N-representability conditions along a potential curve: starting from one C=S bond and one lone pair of the cation C=[C+]S with its C2–S–H6 angle at 75°

We compare three geometries.
A. The cation C₂H₃S⁺ (SMILES C=[C+]S, with its heavy atoms numbered from the left), with its C2–S–H6 angle set to 75°. Bond lengths in Å: C2–S 1.60.
B. The cation C₂H₃S⁺, with its C2–S–H6 angle set to 115°. Bond lengths in Å: C2–S 1.60.
C. The cation C₂H₃S⁺, with its C2–S–H6 angle set to 180°. Its heavy atoms lie in the xy plane. Bond lengths in Å: C2–S 1.61.

We keep 6 electrons in 5 localized RHF/cc-pVDZ orbitals, and freeze the other 24. Filled in the mean field: 1 = σ(C2–S), 2 = sp(S), 3 = π(C2–S). Empty: 4 = π*(C2–S), 5 = σ*(C2–S). At C, 2 = p(S), 3 = πz(C2–S) and 4 = πz*(C2–S).

H = Σ h_pq E_pq + ½ Σ (pq|rs)(E_pq E_rs − δ_qr E_ps), where E_pq = a_p†a_q + b_p†b_q, and a and b annihilate up and down electrons. Our bounds are for this finite model, defined by these rounded integrals, with h_pq = h_qp, (pq|rs) = (qp|rs) = (rs|pq) and all others zero. Repulsion integrals under 12 were replaced by their mean field. All energies are in millihartree. H leaves out the nuclear repulsion and the frozen electrons' energy, which change with the geometry, so only the gaps can be compared between geometries. Each integral is given at A/B/C.
h11 = −3445/−3458/−3502, h22 = −3052/−2994/−2669, h33 = −2754/−2739/−2718, h44 = −2252/−2260/−2260, h55 = −2420/−2420/−2453, h12 = −198/−209/−7, h15 = 98/92/99, h25 = 159/166/0, h34 = 106/97/93
(11|11) = 698/698/661, (11|22) = 372/374/415, (11|33) = 449/450/449, (11|44) = 486/484/465, (11|55) = 568/574/611, (22|22) = 586/594/464, (22|33) = 417/413/393, (22|44) = 306/310/314, (22|55) = 419/417/411, (33|33) = 435/433/429, (33|44) = 373/375/375, (33|55) = 425/428/441, (44|44) = 515/513/509, (44|55) = 444/449/488, (55|55) = 528/535/616
(12|12) = 17/15/37, (13|13) = 47/49/56, (14|14) = 33/32/28, (15|15) = 122/122/134, (23|23) = 60/54/21, (24|24) = 26/23/0, (25|25) = 53/47/26, (34|34) = 85/87/89, (35|35) = 26/26/29, (45|45) = 33/34/42
(11|12) = 21/18/0, (11|15) = 69/65/42, (11|25) = −77/−70/0, (11|34) = 50/50/36, (22|12) = 0/13/0, (22|15) = −78/−72/−63, (22|25) = 23/0/0, (22|34) = −92/−87/−58, (33|12) = 17/17/0, (33|15) = −23/−23/−28, (33|25) = −33/−30/0, (33|34) = −35/−34/−33, (44|15) = 94/92/90, (44|25) = −43/−40/0, (44|34) = 85/86/86, (55|15) = 37/39/62, (55|25) = −42/−39/0, (55|34) = 15/17/40
(12|15) = −19/−16/0, (12|25) = −23/−20/−25, (13|14) = 23/22/16, (13|23) = 23/23/0, (13|24) = −16/−16/0, (13|35) = −13/−13/−16, (13|45) = 32/33/38, (14|35) = 15/15/19, (14|45) = 27/27/26, (15|34) = 77/78/82, (23|24) = −38/−34/0, (23|35) = −20/−18/0, (25|34) = −17/−16/0

We want one set of conditions that bounds the energy E of the lowest singlet well at all three geometries. Which are needed where? The variational 2-RDM (two-electron reduced density matrix) lower bound, or bootstrap, is a semidefinite program. Its unknowns are the one- and two-body moments (expectation values), and it minimizes ⟨H⟩ under conditions that the true state meets. The moments that it finds, the minimizer, need not be those of any state. They can be taken real, and averaged over spin rotations and the changes of orbitals' signs that leave H unchanged. We start with the sum rules ⟨N⟩ = 6, ⟨E_pq N⟩ = 6⟨E_pq⟩ and ⟨S²⟩ = 0, and with ⟨O†O⟩ ≥ 0 for every O that removes two electrons (the P condition), adds two (Q) or moves one (G). At each step we try further conditions, going on to larger ones, up to a limit, if none gains much. We shortlist them by their results, and from that list keep the cheapest that lowers the largest gap at least three quarters as much as the best.

For orbital 1, say, α1 = a1†a1, β1 = b1†b1, α1′ = 1 − α1, n1 = E11, m1 = 2 − n1, S1 is its spin, and z1, s1 and d1 project on zero, single and double occupation. Numbers are computed in floating point unless they are called proved. Proved bounds are rounded outwards. Unproved energies and gains can be off by 1 in their last digit, as we round them so that they add up. Working uses the printed numbers, an expectation value given without working uses the unrounded moments, and a 0 may be a small number rounded.

The upper bounds come from trial states. Their main configurations are given as the number of electrons in each orbital, with their weights rounded down.
At A, the lowest singlet eigenvector is at −12112.525, with 22200 97.0%, 12111 0.98%, 22020 0.91%, 22110 0.37%, 02202 0.32%, 21111 0.13%.
At B, the lowest singlet eigenvector is at −11978.936, with 22200 96.8%, 22020 1.0%, 12111 0.98%, 22110 0.43%, 02202 0.31%, 21111 0.13%.
At C, the lowest singlet eigenvector is at −11456.692, with 22200 97.1%, 22020 1.1%, 12111 0.83%, 22110 0.42%, 02202 0.33%, 22002 0.03%.

Step 1. P, Q and G leave gaps of 1.342, 1.315 and 0.880.

We look at A. We show a few of the moments, rounded, in units of 10⁻⁴. We mostly pick ones that differ a lot from the trial state's, or that a test below depends on.
moment | meaning | trial state | minimizer
d4 | π*(C2–S) doubly occupied | 103 | 122
n4 | electrons in π*(C2–S) | 355 | 384
m3n4 | holes in π(C2–S) times electrons in π*(C2–S) | 533 | 591
n4n5 | electrons in π*(C2–S) times electrons in σ*(C2–S) | 124 | 164
E51² | a pair from σ(C2–S) to σ*(C2–S) | −1150 | −1225
E51E43 | electrons from σ(C2–S) to σ*(C2–S) and from π(C2–S) to π*(C2–S) | −1844 | −1908
E53E14 | electrons from π(C2–S) to σ*(C2–S) and from π*(C2–S) to σ(C2–S) | −16 | −32
Against the trial state, the minimizer changes the terms of H that move no electrons by +2.75. Among the others, it saves most on moving two electrons from σ(C2–S) and π(C2–S) to π*(C2–S) and σ*(C2–S) (−0.98), then a pair from σ(C2–S) to σ*(C2–S) (−0.91), then an electron from π(C2–S) to π*(C2–S) (−0.78).
With K = n4 + n5 electrons excited, ⟨K(K − 1)⟩/⟨K⟩ would be 1 for double excitations alone. It is 0.97 in the trial state and 1.12 in the minimizer, whose excitations come in larger bunches.

To find the numbered tests, we scan thousands of simple inequalities at the minimizer, and pick a few that it breaks, favouring short ones with a large estimated gain. For contrast, we sometimes add one that it meets.

Erdahl's T2 condition is ⟨O†O + OO†⟩ ≥ 0 for any sum O of products of a creator followed by two annihilators. The three-body terms cancel.
(1) This tests the amplitude for moving two electrons from π(C2–S) and π*(C2–S) to σ(C2–S) and σ*(C2–S) with the T2 operators u = b4†a3a4, v = b1†a1a3 and w = b4†a1a5, writing (u,v) for ⟨u†v + vu†⟩.
(u,u) = ⟨α3α4β4′ + α3′α4′β4⟩ = ⟨α4 − α3′α4 + α3′β4 − α4β4⟩ = 192 − 181 + 115 − 122 = 4
(v,v) = ⟨α1β1′α3 + α1′β1α3′⟩ = ⟨β1′ − α1′β1′ + α1′α3′ − β1′α3′⟩ = 96 − 46 + 22 − 43 = 29
(w,w) = ⟨α1β4′α5 + α1′β4α5′⟩ = ⟨α5 + α1′β4 − α1′α5 − β4α5⟩ = 111 + 46 − 91 − 50 = 16
(u,v) = ⟨a1†b4†b1a4⟩ = −14
(u,w) = ⟨a1†a5†a4a3⟩ = −5
(v,w) = ⟨−a5†b1†b4a3⟩ = 21
For O = 4u + 3v − 2w, (O,O) = 16(4) + 9(29) + 4(16) + 24(−14) − 16(−5) − 12(21) = −119, which is impossible. The trial state gives 67.

We look at B. The unit is now 10⁻⁵.
moment | meaning | trial state | minimizer
n4 | electrons in π*(C2–S) | 3836 | 4129
z3 | π(C2–S) empty | 1115 | 1243
n4n5 | electrons in π*(C2–S) times electrons in σ*(C2–S) | 1246 | 1645
E51E43 | electrons from σ(C2–S) to σ*(C2–S) and from π(C2–S) to π*(C2–S) | −18405 | −19124
E53E14 | electrons from π(C2–S) to σ*(C2–S) and from π*(C2–S) to σ(C2–S) | −159 | −322
Against the trial state, the minimizer changes the terms of H that move no electrons by +2.69. Among the others, it saves most on moving two electrons from σ(C2–S) and π(C2–S) to π*(C2–S) and σ*(C2–S) (−1.13), then a pair from σ(C2–S) to σ*(C2–S) (−0.82), then an electron from π(C2–S) to π*(C2–S) (−0.77).
⟨K(K − 1)⟩/⟨K⟩ is 1.11, against 0.96 in the trial state.

(2) The spin of σ(C2–S) can't pair fully with π(C2–S) and σ*(C2–S) at once. They have spin j ≤ 1, and its product with a spin ½ is at least −(j + 1)/2. So S1·(S3 + S5) ≥ −s1.
⟨s1 + S1·S3 + S1·S5⟩ = 1014 + (−311) + (−668) = 35, so it holds. The trial state gives 64.

(3) This tests the amplitude for moving two electrons from π(C2–S) and π*(C2–S) to σ(C2–S) and σ*(C2–S) with the T2 operators u = b3†a1a5, v = b3†a3a4 and w = b1†a1a4.
(u,u) = ⟨α1β3′α5 + α1′β3α5′⟩ = ⟨α1′ − α1′β3′ − α1′α5 + β3′α5⟩ = 937 − 430 − 894 + 468 = 81
(v,v) = ⟨α3β3′α4 + α3′β3α4′⟩ = ⟨α3′ − α3′β3′ − α3′α4 + β3′α4⟩ = 2008 − 1243 − 1950 + 1258 = 73
(w,w) = ⟨α1β1′α4 + α1′β1α4′⟩ = ⟨α1′ − α1′β1′ − α1′α4 + β1′α4⟩ = 937 − 430 − 314 + 453 = 646
(u,v) = ⟨a1†a5†a4a3⟩ = −49
(u,w) = ⟨−a5†b1†b3a4⟩ = 259
(v,w) = ⟨−a1†b3†b1a3⟩ = −207
For O = 3u − 3v − 2w, (O,O) = 9(81) + 9(73) + 4(646) − 18(−49) − 12(259) + 12(−207) = −740, which is impossible. The trial state gives 462. Mixing in 740/1202 ≈ 62% of the trial state would repair it, so alone it can close at most that much of the gap.

We look at C.
moment | meaning | trial state | minimizer
z2 | p(S) empty | 33 | 74
m2n4 | holes in p(S) times electrons in πz*(C2–S) | 11 | 200
n4n5 | electrons in πz*(C2–S) times electrons in σ*(C2–S) | 931 | 1405
S1·S2 | spin correlation of σ(C2–S) and p(S) | 0 | 24
E51E43 | electrons from σ(C2–S) to σ*(C2–S) and from πz(C2–S) to πz*(C2–S) | −16672 | −17643
Against the trial state, the minimizer changes the terms of H that move no electrons by +1.82. Among the others, it saves most on moving two electrons from σ(C2–S) and πz(C2–S) to πz*(C2–S) and σ*(C2–S) (−1.82).
⟨K(K − 1)⟩/⟨K⟩ is 1.12, against 0.95 in the trial state.

(4) The spin of σ(C2–S) can couple to p(S) only while that holds one electron, and S1·S2 is −¾ in a singlet and ¼ in a triplet. So S1·S2 ≤ ¼ s2.
⟨¼ s2 − S1·S2⟩ = ¼(6) − 24 = −22.5, which is impossible. The trial state gives 0.

T1 is like T2, but for products of three annihilators. Braces limit O to some orbitals. Doublet or quartet limits O to that spin. We can ask that a few orbitals have a positive reduced density matrix, with only the electron numbers and spins that the other orbitals can complete. Its higher moments are new unknowns, shared with any other condition on those orbitals.
A condition's cost is its number of Lagrange multipliers: one for an equation or inequality, and r(r + 1)/2 for each spin block with r rows, which makes 1000 for P, Q and G. Its gain is the rise in the bound when we add it and solve again.
To search for good orbitals for a type of condition, we estimate the gains of many choices at one geometry, solve with up to three of the most promising, and list the best at that geometry. Other candidates may just take the orbitals of a numbered test. In all we solve with 15 conditions, and list 9.
condition | cost | gain at A | gain at B | gain at C | largest gap
(3) alone | 1 | 0.056 | 0.051 | 0.133 | 1.286
(2) alone | 1 | 0.000 | 0.000 | 0.000 | 1.342
(4) alone | 1 | 0.000 | 0.000 | 0.051 | 1.342
T1 on {1,2} | 3 | 0.000 | 0.000 | 0.000 | 1.342
(1) with any coefficients | 6 | 0.060 | 0.054 | 0.096 | 1.282
(3) with any coefficients | 6 | 0.070 | 0.063 | 0.157 | 1.272
quartet T1 on {1,2,3,4} | 10 | 0.000 | 0.000 | 0.000 | 1.342
quartet T1 | 55 | 0.000 | 0.000 | 0.000 | 1.342
density matrix of {1,2,5} | 91 | 0.249 | 0.235 | 0.156 | 1.093
We keep the density matrix of {1,2,5}, and the gaps become 1.093, 1.080 and 0.724.

Step 2. The largest gap is at A. The unit is now 10⁻⁴.
moment | meaning | trial state | minimizer
d4 | π*(C2–S) doubly occupied | 103 | 118
n4 | electrons in π*(C2–S) | 355 | 376
z1 | σ(C2–S) empty | 38 | 45
S1·S4 | spin correlation of σ(C2–S) and π*(C2–S) | 21 | 23
E51E43 | electrons from σ(C2–S) to σ*(C2–S) and from π(C2–S) to π*(C2–S) | −1844 | −1930

(5) W = 3 S1·S5 − 5 S1·S4 vanishes unless σ(C2–S) has an unpaired electron. If only orbital 5 has one too, W ≥ −9/4, and if only 4 has, W ≥ −5/4. If both have, W is −½ in the quartet and −3 or 4 in the doublets. So W ≥ −3 s1.
⟨3 s1 + 3 S1·S5 − 5 S1·S4⟩ = 3(103) + 3(−70) − 5(23) = −16, which is impossible. The trial state gives 9.3. So alone it can close at most 16/25.3 ≈ 63% of the gap.

Three sets in braces give the orbitals for each of O's three factors.
We solve with 21 conditions, and list 12.
condition | cost | gain at A | gain at B | gain at C | largest gap
(5) alone | 1 | 0.008 | 0.003 | 0.000 | 1.085
quartet T1 on {1,2,3,4} | 10 | 0.000 | 0.000 | 0.000 | 1.093
quartet T2 on {1,3}†{1,4}{3,4} | 21 | 0.050 | 0.045 | 0.091 | 1.043
T1 on {3,4,5} | 37 | 0.015 | 0.012 | 0.048 | 1.078
quartet T1 | 55 | 0.000 | 0.000 | 0.000 | 1.093
quartet T2 on {1,2,3,4}†{1,4}{3,4} | 78 | 0.182 | 0.166 | 0.149 | 0.914
quartet T2 on {1,4}†{1,3,5}{3,4,5} | 78 | 0.201 | 0.201 | 0.223 | 0.892
density matrix of {1,4,5} | 91 | 0.071 | 0.056 | 0.073 | 1.024
T2 on {1,3,4}†{4}{1,3} | 99 | 0.088 | 0.066 | 0.075 | 1.014
quartet T2 on {1,4,5}†{1,4,5}{3,4,5} | 171 | 0.456 | 0.431 | 0.410 | 0.649
density matrices of {1,3,4} and {3,4,5} | 182 | 0.288 | 0.272 | 0.256 | 0.808
T1 on {1,3,4,5} | 220 | 0.303 | 0.284 | 0.382 | 0.796
We keep quartet T2 on {1,4,5}†{1,4,5}{3,4,5}, and the gaps become 0.637, 0.649 and 0.314.

Step 3. The largest gap is at B. The unit is now 10⁻⁵.
moment | meaning | trial state | minimizer
n4 | electrons in π*(C2–S) | 3836 | 3994
z3 | π(C2–S) empty | 1115 | 1177
S3·S5 | spin correlation of π(C2–S) and σ*(C2–S) | 226 | 266
E43 | an electron from π(C2–S) to π*(C2–S) | 8167 | 8280
E51E43 | electrons from σ(C2–S) to σ*(C2–S) and from π(C2–S) to π*(C2–S) | −18405 | −18989

(6) This tests the spins and occupations of π(C2–S), π*(C2–S) and σ*(C2–S) with the T2 operators u = b3†a3a4 and v = b5†a4a5.
(u,u) = ⟨α3β3′α4 + α3′β3α4′⟩ = ⟨α3′ − α3′β3′ − α3′α4 + β3′α4⟩ = 1954 − 1177 − 1888 + 1164 = 53
(v,v) = ⟨α4α5β5′ + α4′α5′β5⟩ = ⟨β5 + α4α5 − α4β5 − α5β5⟩ = 1074 + 235 − 471 − 477 = 361
(u,v) = ⟨a3†b5†b3a5⟩ = −177
For O = 2u + v, (O,O) = 4(53) + 361 + 4(−177) = −135, which is impossible. The trial state gives 52. So alone it can close at most 135/187 ≈ 72% of the gap.

T2′ extends T2 by letting each of its two squares add its own single annihilators, on any of the same orbitals, to O.
We solve with 16 conditions, and list 7.
condition | cost | gain at A | gain at B | gain at C | largest gap
(6) alone | 1 | 0.021 | 0.022 | 0.000 | 0.627
quartet T1 | 55 | 0.000 | 0.000 | 0.000 | 0.649
density matrix of {1,3,4} | 91 | 0.080 | 0.073 | 0.056 | 0.576
T1 on {2,3,4,5} | 220 | 0.060 | 0.063 | 0.012 | 0.586
T2′ on {3,4,5}†{5}{3,4,5} | 252 | 0.035 | 0.037 | 0.003 | 0.612
density matrix of {1,3,4,5} | 475 | 0.306 | 0.318 | 0.295 | 0.331
quartet T2 on {1,2,3,5}†{1,3,4}{2,3,4,5} | 666 | 0.282 | 0.289 | 0.061 | 0.360
We keep the density matrix of {1,3,4,5}, and the gaps become 0.331, 0.331 and 0.019.

Step 4. The largest gap is at B. The unit is now 10⁻⁴.
moment | meaning | trial state | minimizer
m3 | holes in π(C2–S) | 379 | 388
n4 | electrons in π*(C2–S) | 384 | 392
n5 | electrons in σ*(C2–S) | 206 | 213
E43² | a pair from π(C2–S) to π*(C2–S) | −2012 | −2041
E51E43 | electrons from σ(C2–S) to σ*(C2–S) and from π(C2–S) to π*(C2–S) | −1840 | −1869

We solve with 5 conditions, and list 3.
condition | cost | gain at A | gain at B | gain at C | largest gap
quartet T1 | 55 | 0.000 | 0.000 | 0.000 | 0.331
quartet T2 on {1,2,3}†{1,3,4,5}{2,3,4,5} | 465 | 0.064 | 0.059 | 0.000 | 0.272
density matrix of {1,2,4,5} | 475 | 0.228 | 0.228 | 0.019 | 0.103
We keep the density matrix of {1,2,4,5}, and the gaps become 0.103, 0.103 and 0.000.

The non-parallelity error, the largest gap less the smallest, has gone from 0.462 to 0.103. For comparison, P, Q and G would leave 0.448, 0.434 and 0.258 with all of T1 at a cost of 875, or 0.019, 0.019 and 0.010 with all of T2′ at a cost of 10455.

For the conditions that we kept, the Lagrange multipliers write H as a constant plus terms with nonnegative expectation values (a sum-of-squares certificate, too long to print). Rounding them and the trial states, checking in exact arithmetic and rounding the result outwards proves −12112.629 ≤ E(A) ≤ −12112.525, −11979.040 ≤ E(B) ≤ −11978.936 and −11456.693 ≤ E(C) ≤ −11456.692.
Evaluating the certificate in the trial state shows where the remaining gap at A is, rounded so as to add up: 0.008 in P, 0.008 in Q, 0.079 in G, 0.005 in the density matrix of {1,3,4,5} and 0.003 in the density matrix of {1,2,4,5}. The other conditions have under 0.001 each.